Symmetry sectors of hard-core bosons on a triangle with a tail

The bonds ⟨ij⟩ are 1–2, 1–3, 2–3, 3–4. N bosons, at most one to a site, have H = Σ [V nᵢnⱼ + t(bᵢ†bⱼ + bⱼ†bᵢ)]. Enclose the lowest eigenvalue E₀, and find its symmetry, for
  (a) N = 2; t = 1; V = 4
  (b) N = 2; t = 1 on 3–4 and 2 elsewhere; V = 4 on 1–2, 1 on 3–4 and 3 elsewhere
  (c) N = 2; t = 1 on 1–2, 3–4 and 2 elsewhere; V = 8 on 1–2, 3–4 and −4 elsewhere
  (d) N = 2; t = 1 on 1–2 and 2 elsewhere; V = 6 on 1–2 and −1 elsewhere

Bounds are rounded outwards (lower ones down, upper ones up), and the distance from E₀ to the levels of any other sector is rounded down.

(a) Split the 6 states by their sign under the site swap (1 2). In a sector, the amplitudes of a few configurations fix the rest, and each row below gives Hψ at one of them.

Sector (+), on 1100, 1010, 1001, 0011: [[4, 2, 0, 0], [1, 5, 1, 0], [0, 1, 1, 1], [0, 0, 2, 4]]. Each diagonal entry, less the sizes of the rest of its row, gives the start of a Gershgorin disc: 2, 3, −1, 2. So no level is below −1.

Sector (−), on 1010, 1001: [[3, 1], [1, −1]]. Its characteristic polynomial is x² − 2x − 4. The lowest root is 1 − √5 ≈ −1.2361.

So E₀ = 1 − √5 ≈ −1.2361, in sector (−). Every level of the other sector is at least 0.23 higher. A bound from the fully symmetric sector alone would have been false.

(b) Split the 6 states by their sign under the site swap (1 2).

Sector (+), on 1100, 1010, 1001, 0011: [[4, 4, 0, 0], [2, 5, 1, 0], [0, 1, 2, 2], [0, 0, 4, 1]]. Its polynomial is x⁴ − 12x³ + 32x² + 23x − 76. At x = −1.46 − u, it is u⁴ + 17.84u³ + 97.3496u² + 159.62…u + 0.520…, which has no zero for u ≥ 0, and at x = −1.45 it has the other sign, about −1.07. So the lowest root lies between −1.46 and −1.45.

Sector (−), on 1010, 1001: [[1, 1], [1, −2]]. Its polynomial is x² + x − 3. The lowest root is −1/2 − √13/2 ≈ −2.3028.

So E₀ = −1/2 − √13/2 ≈ −2.3028, in sector (−). Every level of the other sector is at least 0.84 higher. A bound from the fully symmetric sector alone would have been false.

(c) Split the 6 states by their sign under the site swap (1 2).

Sector (+), on 1100, 1010, 1001, 0011: [[8, 4, 0, 0], [2, −3, 1, 0], [0, 1, 1, 2], [0, 0, 4, 8]]. Its polynomial is x⁴ − 14x³ + 12x² + 304x − 64. At x = −4 − u, it is u⁴ + 30u³ + 276u² + 720u + 64, and at x = −3.9 it is −5.2699. So the lowest root lies between −4 and −3.9.

Sector (−), on 1010, 1001: [[−5, 1], [1, −1]]. Its polynomial is x² + 6x + 4. The lowest root is −3 − √5 ≈ −5.2361.

So E₀ = −3 − √5 ≈ −5.2361, in sector (−). Every level of the other sector is at least 1.23 higher. A bound from the fully symmetric sector alone would have been false.

(d) Split the 6 states by their sign under the site swap (1 2).

Sector (+), on 1100, 1010, 1001, 0011: [[6, 4, 0, 0], [2, 0, 2, 0], [0, 2, 1, 2], [0, 0, 4, −1]]. Its polynomial is x⁴ − 6x³ − 21x² + 74x + 96. At x = −3.58 − u, it is u⁴ + 20.32u³ + 120.3384u² + 189.86…u + 1.49…, and at x = −3.57 it is about −0.39. So the lowest root lies between −3.58 and −3.57.

Sector (−), on 1010, 1001: [[−2, 2], [2, −1]]. Its polynomial is x² + 3x − 2. The lowest root is −3/2 − √17/2 ≈ −3.5616.

So −3.58 ≤ E₀ ≤ −3.57, in sector (+).